Saturation field of competing exchange on the stacked square-kagome lattice, J = (1, 0.4, −2, 0.5)

Spins 1/2 sit on the infinite stacked square-kagome lattice (identical layers directly above each other). Its 3D cell has six sites (A1, A2, B1 to B4), and B2(0,1,0) is B2 shifted by (0,1,0) cells. Each cell's 18 bonds form four symmetry classes:
class 1, J₁ = 1: A1–B1, A1–B2(0,1,0), A1–B3, A1–B4(0,1,0), A2–B1(−1,0,0), A2–B2(−1,0,0), A2–B3, A2–B4 (in a layer, making sheets)
class 2, J₂ = 0.4: B1–B2, B1–B3, B2–B4, B3–B4 (in a layer, making squares)
class 3, J₃ = −2: A1–A1(0,0,1), A2–A2(0,0,1) (between layers, making chains)
class 4, J₄ = 0.5: B1–B1(0,0,1), B2–B2(0,0,1), B3–B3(0,0,1), B4–B4(0,0,1) (between layers, making chains)
H = Σ J Sᵢ·Sⱼ − h Σ Sᶻᵢ counts each bond once, with ħ = 1. Bound h*, the least h at which the fully polarized state is a ground state.

Bounds are rounded outwards (lower ones down, upper ones up), and a tiny safety margin can shift even round values. Gaps come from the printed bounds.

Let p₁, p₂, p₃, p₄ average the singlet projector Π = 1/4 − S·S by class, and n average ν = 1/2 − Sᶻ. A cell's energy exceeds the polarized state's by −8p₁ − 1.6 p₂ + 4p₃ − 2p₄ + 6hn. Since 0 ≤ Πᵢⱼ ≤ νᵢ + νⱼ, and the antiferromagnetic couplings sum to 4 at A1 and 3.8 at B1, h* ≤ 4.

Give a magnon, or one flipped spin, the amplitudes u = 2, 2, −1, −1, −1, −1 on A1, A2, B1, B2, B3, B4 in every cell. A bond's Π is then (Δu)²/2, and by class Σ(Δu)² is 8 × 3² = 72, 0, 0 and 0. So h* ≥ 72/(2 × 12) = 3.

A search for compact bound states of two, three or four magnons found none that beats one magnon.

Spread the coefficients of −8p₁ − 1.6 p₂ + 4p₃ − 2p₄ + 6hn over a cluster to make an operator W, perhaps with added terms whose weights cancel over equivalent places. If W ≥ 0, then summing its symmetry copies shows that no state lies below the polarized one, so h* ≤ h. Here is one of 8 clusters tried with tuned weights, the best trade-off of bound and simplicity in its size range:
I, a square with two of its 14 neighbours: B1, B2, B2(0,0,1), B1(0,0,1), A2(1,0,0), A2(1,0,1)
The table has the best h at which a search by Newton's method certified each, to 0.001, with the number of free weights in brackets.
cluster | sites | equal weights | tuned weights | added pair terms | added three-site terms | gap relative to 3.000 | seconds
I | 6 | 3.001 | none free | none free | none free | 0.033% | 0.3

At h = 3.01, number the sites of I from 1 to 6 and share out these weights evenly:
Π, class 1, total −8: −8 over 1–5, 2–5, 3–6, 4–6
Π, class 2, total −1.6: −1.6 over 1–2, 3–4
Π, class 3, total 4: 4 over 5–6
Π, class 4, total −2: −2 over 1–4, 2–3
ν, A sites, total 6.02: 6.02 over 5, 6
ν, B sites, total 12.04: 12.04 over 1, 2, 3, 4
With 1 to 6 flipped spins, W's lowest levels are 0.010, 0.36, 2.8, 6.4, 12, 18. Interval Cholesky factorization proves W ≥ 0.0099 outside the polarized state, where it vanishes, so h* ≤ 3.01. The table's 3.001 comes from a separate certificate at that h, with equal weights.

The best upper bound is the table's entry for I with equal weights, whose certificate isn't printed. So 3.000 ≤ h* ≤ 3.001. The two sides are only 0.001 apart.